One proton and two neutrons in the 0d5/2 shell with a quadrupole force: bounds on the lowest I = 7/2, T = 1/2 level

One proton and two neutrons occupy one j = 5/2 orbit, a finite basis of 12 states. In MeV,
H = −n₀ − 0.66 n₁ − 0.1 n₂ + 0.41 n₃ + 0.5 n₄ − 0.36 n₅,
where n_J counts the pairs of angular momentum J = 0, …, 5 (isospin 1 for even J, 0 for odd). The pair energies are those of a pure quadrupole–quadrupole attraction, rounded. Bound E, the lowest of the two levels with total spin I = 7/2 and isospin T = 1/2.

Bounds are rounded outwards (lower ones down, upper ones up). Gaps and percentages come from the printed numbers.

⟨H⟩ depends only on the mean n_J ≥ 0, so minimizing it under any conditions that every state obeys bounds E from below. There are 3·2/2 = 3 pairs, so E ≥ 3·(−1) = −3. Written as a sum over pairs, T² fixes Y = n₀ + n₂ + n₄ at T(T + 1)/2 + 3·3·1/8 = 3/2. Likewise I² fixes X = 2 n₁ + 6 n₂ + 12 n₃ + 20 n₄ + 30 n₅ at I(I + 1) + 3·1·j(j + 1) = 63/4 + 105/4 = 42. These sum rules give −2.073, at n₀ = 3/2, n₁ = 3/28 and n₅ = 39/28.

The square of the rank-k multipole operator (k = 2, …, 5) can't be negative. Recoupled into pairs, it is G_k = 3 + 2 Σ R_k(J) n_J ≥ 0, with R_k(J) = −6(−1)^J{5/2 5/2 J; 5/2 5/2 k} (a 6j symbol). The isovector one (k ≥ 1) is G′_k = 9 + 2 (Σ_(J even) − 3 Σ_(J odd)) R_k(J) n_J ≥ 0. The SO(5) quasi-spin Casimir gives n₀ = [(3 − v)(15 − v)/4 + t(t + 1) − 3/4]/6 at seniority v and reduced isospin t. State counting allows (v, t) = (3, 1/2), so n₀ = 0.

Of these 10 inequalities the minimum violates one. Each step imposes the violated one that raises the bound most.
1. Imposing n₀ ≤ 0 gives E ≥ −0.819, at n₁ = 3/7, n₂ = 3/2 and n₅ = 15/14.
Now all 10 hold. The linear program's multipliers give a certificate, in which no term after the first is negative in this sector. Using Σ n_J = 3,
H = −573/700 + (337/350) n₃ + (9/20) n₄ + (117/140) (−n₀) + (181/350) (Y − 3/2) + (3/280) (X − 42) ≥ −573/700.
Leaving out one group at a time, the linear program falls to −2.073 without seniority, and can spare the G′_k, the even-rank G_k or the odd-rank G_k.

Trial states in this sector bound E from above. The best I = 7/2, T = 1/2 vector in 6 determinants (5 ms), with n_J ≈ 0, 0.50, 1.28, 0.05, 0.22, 0.94, gives E ≤ −0.668. (A state of greatest G₂ does as well, to three decimals.) The best vector's excess of 0.151 MeV over −0.819 comes from the certificate's terms (multiplier times value in the unrounded state), led by (9/20)·0.217 for n₄ (65%) and (337/350)·0.0547 for n₃ (35%).

For O of the form a†a†a† (T1) or a†a†a (T2), the three-body terms of O†O + OO† ≥ 0 cancel, which leaves 25 matrix conditions on the n_J, of size ≤ 6. Step 1 satisfies them all, so they gain nothing.
conditions | E ≥ | gap | time
sum rules | −2.073 | 94% | <1 ms
linear program | −0.819 | 10% | 1 ms
+ T1 | −0.819 | 10% | 20 ms
+ T2 | −0.819 | 10% | 40 ms
Gaps to the upper bound are shares of the 1.5 MeV spread of the pair energies. So −0.819 ≤ E ≤ −0.668 MeV.